Density-matrix bounds for the vinylperoxy radical (H₂CCHOO) as the O1–O2 bond stretches, (7e, 7o)

The model geometry is planar Cs, with these bond lengths in Å: O1–O2 1.30; C1–O2 1.38; C1–C2 1.33; C1–H1 1.09; C2–H2 1.09; C2–H3 1.09. Angles: O2–C1–C2 125°, O1–O2–C1 116°, H1–C1–C2 126°, H2–C2–C1 121°, H3–C2–C1 120°. Dihedrals: O1–O2–C1–C2 0°, O2–C1–C2–H2 0°. From there O1–O2 is set to r = 1.1, 1.3, 1.6, 1.9, 2.2, 2.6 and 3.2 Å, the pieces moving rigidly. At each point H is the Coulomb Hamiltonian of 7 electrons in the 7 natural orbitals of a ²A″ CASSCF/cc-pVDZ solution, with 12 inner orbitals (11 a′, 1 a″) kept full. This finite model is defined by its integrals in double precision, and its lower bounds say nothing about the continuum.

Orbitals at 1.3 Å (Cs labels; main atomic weights):
1 (a′): σ(C2–H2); H2 1s 43%, C2 2p 41%
2 (a′): σ(O1–O2); O1 2p 49%, O2 2p 48%
3 (a″): π(C1–C2); C2 2p 51%, C1 2p 44%
4 (a″): π*(O1–O2); O1 2p 87%, O2 2p 11%
5 (a″): π*(C1–C2); C1 2p 49%, C2 2p 47%
6 (a′): σ*(O1–O2); O1 2p 43%, O2 2p 36%
7 (a′): σ*(C2–H2); H2 1s 54%, C2 2p 25%

E(r) is H's lowest doublet eigenvalue, in millihartree (mEh) from −227.057 hartree. The correlation energy will mean its depth below Φ, the high-spin determinant of these orbitals with most weight in that state. How do the lower bounds hold up along this path, and what do they prove about its shape?

Energy bounds are rounded outwards (lower ones down, upper ones up). The gaps and percentages that follow come from the printed numbers.

⟨H⟩ is linear in the one- and two-electron density matrices (the moments), so its minimum under conditions that every state obeys is a lower bound, here certified in interval arithmetic. The minimizing moments are called the optimum. With annihilators a, occupations n = a†a and their total N, ⟨B†B⟩ ≥ 0 for any linear combination B of monomials aa (D), a†a† (Q) or a†a (G). For aaa (T1) or a†aa (T2), the three-electron terms cancel in ⟨B†B + BB†⟩ ≥ 0. With S_z = S = 1/2, the sum rules are ⟨X(N↑ − 4)⟩ = ⟨X(N↓ − 3)⟩ = ⟨XS₊⟩ = 0 for X = 1 or a†a.

Full CI gives the trial state Ψ (²A″), which is numerically exact, so the gaps below are the lower bounds' own slack.
r | natural occupations | weight of Φ | correlation energy | E ≤
1.1 Å | 1.99 1.98 1.92 1.00 0.08 0.02 0.01 | 0.94 | 67.7 | −12.797
1.3 Å | 1.98 1.96 1.92 1.00 0.08 0.04 0.02 | 0.93 | 81.6 | −81.909
1.6 Å | 1.98 1.92 1.85 1.00 0.15 0.08 0.02 | 0.87 | 118 | −72.551
1.9 Å | 1.98 1.92 1.59 1.00 0.41 0.08 0.02 | 0.72 | 177 | −57.617
2.2 Å | 1.98 1.92 1.33 1.00 0.67 0.08 0.02 | 0.56 | 242 | −53.665
2.6 Å | 1.98 1.92 1.15 1.00 0.85 0.08 0.02 | 0.44 | 309 | −52.780
3.2 Å | 1.98 1.92 1.04 1.00 0.96 0.08 0.02 | 0.38 | 368 | −52.269
At 2.2 Å, 2.6 Å and 3.2 Å, Φ is a poor reference. It may lie well above the Hartree–Fock determinant, which would make the relative gaps there look smaller.

Lower bounds, with each gap as a share of the correlation energy:
r | DQ | DQG | DQG+T1 | DQG+T1+T2
1.1 Å | −205.5 (285%) | −15.23 (3.6%) | −13.065 (0.40%) | −12.825 (0.041%)
1.3 Å | −648 (694%) | −84.79 (3.5%) | −82.357 (0.55%) | −81.962 (0.065%)
1.6 Å | −899 (700%) | −75.48 (2.5%) | −73.137 (0.50%) | −72.627 (0.064%)
1.9 Å | −947 (502%) | −60.45 (1.6%) | −58.185 (0.32%) | −57.689 (0.041%)
2.2 Å | −956 (373%) | −56.23 (1.1%) | −54.088 (0.17%) | −53.713 (0.020%)
2.6 Å | −956 (292%) | −55.03 (0.73%) | −53.050 (0.087%) | −52.809 (0.0094%)
3.2 Å | −958 (246%) | −54.38 (0.57%) | −52.436 (0.045%) | −52.286 (0.0046%)
mean seconds | 0.2 | 0.5 | 0.9 | 6.9

Next is the DQG optimum, uncertified. An eigenvalue is the least value of a condition's mean square over B with coefficients of norm 1 (– if above −10⁻⁵).
r | DQG gap | largest difference from Ψ's occupations | T1 eigenvalue | T2 eigenvalue | gap closed by T1
1.1 Å | 2.433 | 0.0027 | −0.0027 | −0.0046 | 89%
1.3 Å | 2.881 | 0.0043 | −0.0032 | −0.0058 | 84%
1.6 Å | 2.929 | 0.0066 | −0.0062 | −0.0099 | 80%
1.9 Å | 2.833 | 0.0088 | −0.013 | −0.019 | 80%
2.2 Å | 2.565 | 0.0082 | −0.018 | −0.023 | 84%
2.6 Å | 2.25 | 0.0069 | −0.019 | −0.024 | 88%
3.2 Å | 2.111 | 0.0059 | −0.020 | −0.027 | 92%

At 1.3 Å, Ψ has the leading weights |2221000⟩ 0.931, |2201200⟩ 0.035, |2021020⟩ 0.017 (digits are occupations of that point's natural orbitals, in order). The DQG optimum violates T1, for example on orbitals 1 [σ(C2–H2)], 2 [σ(O1–O2)] and 7 [σ*(C2–H2)]. For B = a₇↓a₂↓a₁↑ (braces are anticommutators), {B†, B} = n₁↑n₂↓n₇↓ + (1−n₁↑)(1−n₂↓)(1−n₇↓) = 1 − n₁↑ − n₂↓ − n₇↓ + n₁↑n₂↓ + n₁↑n₇↓ + n₂↓n₇↓ has the mean 0.0008 in Ψ, but −0.0013 in that optimum. Alone, this inequality gains next to nothing.

That optimum also violates T2, for example on orbitals 2 [σ(O1–O2)] and 7 [σ*(C2–H2)]. For B = a†₇↑a₇↓a₂↓, {B†, B} = n₂↓(1−n₇↑)n₇↓ + (1−n₂↓)n₇↑(1−n₇↓) = n₇↑ − n₂↓n₇↑ + n₂↓n₇↓ − n₇↑n₇↓ has the mean 0.0011 in Ψ, but −0.0015 in that optimum. Alone, this inequality gains next to nothing.

At 1.6 Å, where the DQG gap is largest in mEh, Ψ has the leading weights |2221000⟩ 0.872, |2201200⟩ 0.067, |2021020⟩ 0.034. The DQG optimum violates T1, for example on orbitals 2 [π(C1–C2)] and 4 [O1 2pπ]. For B = a₄↓a₄↑a₂↓, {B†, B} = n₂↓n₄↑n₄↓ + (1−n₂↓)(1−n₄↑)(1−n₄↓) = 1 − n₂↓ − n₄↑ − n₄↓ + n₂↓n₄↑ + n₂↓n₄↓ + n₄↑n₄↓ has the rounded mean 0.000 in Ψ, but −0.004 in that optimum. Alone, this inequality gains next to nothing.

That optimum also violates T2, for example on orbitals 3 [σ(O1–O2)] and 7 [σ*(C2–H2)]. For B = a†₇↑a₇↓a₃↓, {B†, B} = n₃↓(1−n₇↑)n₇↓ + (1−n₃↓)n₇↑(1−n₇↓) = n₇↑ − n₃↓n₇↑ + n₃↓n₇↓ − n₇↑n₇↓ has the mean 0.001 in Ψ, but −0.003 in that optimum. Alone, this inequality gains next to nothing.

At 3.2 Å, Ψ has the leading weights |2221000⟩ 0.376, |2201200⟩ 0.339, |2211100⟩ 0.236. The DQG optimum violates T1, for example on orbitals 2 [π(C1–C2)], 3 [σ(O1–O2)], 5 [σ*(O1–O2)] and 6 [π*(C1–C2)]. Take B₁ = a₆↓a₃↓a₂↑ and B₂ = a₆↓a₅↑a₂↓.
rounded mean of | Ψ | DQG
{B₁†, B₁} = n₂↑n₃↓n₆↓ + (1−n₂↑)(1−n₃↓)(1−n₆↓) = 1 − n₂↑ − n₃↓ − n₆↓ + n₂↑n₃↓ + n₂↑n₆↓ + n₃↓n₆↓ | 0.001 | 0.001
{B₂†, B₂} = n₂↓n₅↑n₆↓ + (1−n₂↓)(1−n₅↑)(1−n₆↓) | 0.001 | 0.000
{B₁†, B₂} = [n₆↓ + (1−n₆↓)]a†₂↑a†₃↓a₅↑a₂↓ = a†₂↑a†₃↓a₅↑a₂↓ | 0.000 | 0.014
In the last column B₂ has a mean square of about zero, which by Cauchy–Schwarz leaves no room for such a cross term. For B = B₁ − B₂, ⟨B†B + BB†⟩ = 0.001 + 0.000 − 2×0.014 = −0.027, against 0.002 in Ψ. Alone, this 2×2 block gives E ≥ −54.34, closing 1.9% of the gap.

One point's lower bound and another's upper bound enclose E(3.2 Å) − E(1.3 Å), which the trial energies put at 29.64.
conditions | at least | at most | width over that
DQG | −54.38 − (−81.909) = 27.529 | −52.269 − (−84.79) = 32.521 | 17%
DQG+T1 | −52.436 − (−81.909) = 29.473 | −52.269 − (−82.357) = 30.088 | 2.1%
DQG+T1+T2 | −52.286 − (−81.909) = 29.623 | −52.269 − (−81.962) = 29.693 | 0.24%
DQG proves that 1.3 Å is the lowest of these points in this orbital space, whereas DQ cannot rule out 1.1 Å, 1.6 Å, 1.9 Å, 2.2 Å, 2.6 Å or 3.2 Å.